Free energy of the Ising antiferromagnet on the simple cubic lattice with two types of bond

The infinite simple cubic lattice has sites A and B in each cell (x,y,z). With a bare letter meaning cell 0, the bonds of type 1 are the translates of A–A(0,1,0), A–A(0,0,1), A–B and A–B(−1,0,0); those of type 2 are the translates of B–B(0,1,0) and B–B(0,0,1). Each site has a spin + or −, and δᵢⱼ is 1 for equal spins and 0 otherwise. The Boltzmann weight has a factor (10/11)^δᵢⱼ for each bond of type 1 and (2/5)^δᵢⱼ for each bond of type 2. Up to a shift of the energy's zero, that is H = −ΣJσᵢσⱼ with βJ₁ = −0.048 and βJ₂ = −0.458. Z sums these weights on a box of N sites with free boundaries. Bound p = lim (ln Z)/N, which is −βf per site.

Bounds are rounded outwards (lower ones down, upper ones up). Gaps and percentages come from the printed numbers.

Label sublattices by y + z mod 2, and give the states +, − independent probabilities (4/9, 5/9) on A₀; (5/9, 4/9) on A₁; (28/29, 1/29) on B₀; (1/29, 28/29) on B₁. By Gibbs–Bogoliubov, p is at least any state's entropy plus its mean log weight, here 0.4185 + 0.9421 ln(10/11) + 0.0666 ln(2/5), so p ≥ 0.2676.

Order the sites by z, then y, then x, then letter, and write the weight as a product of one factor W per site, which depends on that site and on a few earlier ones, its shield. Summing over the last site turns its W into a number R(shield), and so on backwards, so each site multiplies Z by between min R and max R. Moving a positive factor from some sites in one W to their translates in another leaves p unchanged, and can make R more even. Each site is numbered 0, and its shield 1, 2, … is the first k of its list.
A: B(−1,0,0), A(0,−1,0), A(0,0,−1), B(0,−1,0), B(0,0,−1), B(0,1,−1), B(0,2,−1), A(0,1,−1), B(0,3,−1), B(0,−2,0), B(−1,1,−1), B(0,4,−1), B(0,−3,0), B(−1,−1,0)
B: A, B(0,−1,0), B(0,0,−1), B(0,1,−1), B(0,2,−1), B(0,3,−1), B(0,−2,0), B(0,4,−1), B(0,−3,0), B(0,5,−1), B(0,−4,0), B(0,6,−1), B(0,−5,0), A(1,−1,0)
Shield states are listed up to reversing all spins.

With nothing moved, only the sites that interact with site 0 matter.
A: W = (10/11)^(δ₀₁ + δ₀₂ + δ₀₃), so R(+++) = 0.751 + 1 = 1.751, R(++−) = R(+−+) = R(+−−) = 0.8264 + 0.9091 ≈ 1.736.
B: W = (10/11)^δ₀₁ · (2/5)^(δ₀₂ + δ₀₃), so R(+++) = 8/55 + 1 = 63/55, R(++−) = R(+−+) = 4/11 + 2/5 = 42/55, R(+−−) = 10/11 + 4/25 = 294/275.
Hence, rounding outwards, 1.735 × 42/55 ≤ e^(2p) ≤ 1.752 × 63/55, and 0.140 ≤ p ≤ 0.349.

At k = 4, move factors from 2,3 of B to 0,4 of B and 3,4 of B to 2,0 of B.
A: W = (10/11)^(δ₀₁ + δ₀₂ + δ₀₃), so R(++++) = R(+++−) = 0.751 + 1 = 1.751, and otherwise R = 1.736.
B: W = (10/11)^δ₀₁ · (2/5)^(δ₀₂ + δ₀₃) · (3/2)^(δ₀₄ − δ₂₃) · (5/6)^(δ₀₂ − δ₃₄), so R(++++) = 52/55, R(+++−) = 107/99, R(++−+) = 5/11 + 2/5 = 47/55, R(++−−) = 4/11 + 18/25 = 298/275, R(+−++) = 58/55, R(+−+−) = 19/22, R(+−−+) = 494/495, R(+−−−) = 244/275.
Hence, rounding outwards, 1.735 × 47/55 ≤ e^(2p) ≤ 1.752 × 298/275, and 0.196 ≤ p ≤ 0.321.

At k = 5, move factors from 1,2 of B to 0,4 of A; 1,3 of B to 0,5 of A; 2,3 of B to 0,4 of B; 2,4 of B to 0,5 of B and 3,4 of B to 2,0 of B.
A: W = (10/11)^(δ₀₁ + δ₀₂ + δ₀₃) · (25/24)^δ₀₄ · (22/21)^δ₀₅, so R(+++++) = 1.820, R(++++−) = 1.830, R(+++−+) = 1.829, R(+++−−) = 0.7513 + 1.0913 ≈ 1.843, R(++−++) = R(+−+++) = R(+−−−−) = 0.902 + 0.909 = 1.811, R(++−+−) = R(+−++−) = R(+−−−+) = 1.813, R(++−−+) = R(+−+−+) = R(+−−+−) = 1.813, R(++−−−) = R(+−+−−) = R(+−−++) = 1.819.
B: W = (10/11)^δ₀₁ · (2/5)^(δ₀₂ + δ₀₃) · (24/25)^δ₁₂ · (21/22)^δ₁₃ · (3/2)^(δ₀₄ − δ₂₃) · (7/8)^(δ₀₅ − δ₂₄) · (11/13)^(δ₀₂ − δ₃₄), so R(+++++) = 0.9584, R(++++−) = 0.1523 + 0.7220 = 0.8743, R(+++−+) = 0.9822, R(+++−−) = 0.8770, R(++−++) = 0.8819, R(++−+−) = 0.8904, R(++−−+) = 0.9862, R(++−−−) = 0.9447, R(+−+++) = 0.9202, R(+−++−) = 0.9494, R(+−+−+) = 0.9010, R(+−+−−) = 0.8813, R(+−−++) = 0.8857, R(+−−+−) = 0.9091 + 0.0790 = 0.9881, R(+−−−+) = 0.8991, R(+−−−−) = 0.9786.
Hence, rounding outwards, 1.810 × 0.8743 ≤ e^(2p) ≤ 1.843 × 0.9881, and 0.229 ≤ p ≤ 0.300.

Next, arbitrary moved factors are optimized for each side separately, the lower one by a local search. The upper bound is then the Markov entropy decomposition, which replaces the entropy per site by that of a site given its shield. Gaps are relative to Δ = p − 0.1397, the gain over uniformly random states, which is 0.133 at the midpoint of the best bounds.
k | shield states | p ≥ | p ≤ | gap/Δ | time
3 | 8 | 0.140 | 0.349 | 157% | 0.08 s
4 | 16 | 0.204 | 0.304 | 75% | 0.09 s
5 | 32 | 0.237 | 0.291 | 41% | 0.1 s
6 | 64 | 0.247 | 0.289 | 32% | 0.1 s
8 | 256 | 0.255 | 0.282 | 20% | 0.3 s
10 | 1,024 | 0.260 | 0.280 | 15% | 0.9 s
12 | 4,096 | 0.260 | 0.279 | 14% | 5 s
14 | 16,384 | 0.263 | 0.278 | 11% | 32 s

Adding B(0,−1,0) for A and B(0,1,−1) for B at k = 4 divides the gap by 2.1, while adding B(0,1,−1) for A and B(0,3,−1) for B at k = 6 removes 22% of it. No lower bound in the table beats the product state's, so the result is 0.2676 ≤ p ≤ 0.278. The Bethe approximation, 0.2733, is not excluded by the bounds. At k = 8, the upper bound is 0.349 with nothing moved, no better with one-site factors, 0.283 with pairs, no better with triples and 0.282 with four-site factors, as with all factors.

The local distribution that attains the k = 14 upper bound has, uncertified, ⟨δᵢⱼ⟩ = 0.453 on type 1 and ⟨δᵢⱼ⟩ = 0.123 on type 2, against 0.471 and 0.067 in the product state. With the weight (2/5)^(δᵢⱼ) changed to w^(δᵢⱼ), the bounds on p are these.
w | product state ≥ | k = 8 ≥ | k = 8 ≤
1/6 | 0.254 | 0.106 | 0.257
1/4 | 0.255 | 0.165 | 0.259
1/3 | 0.260 | 0.217 | 0.267
2/5 | 0.267 | 0.255 | 0.282
1/2 | 0.290 | 0.3160 | 0.3257
3/5 | 0.342 | 0.3771 | 0.3819
3/4 | 0.453 | 0.4654 | 0.4685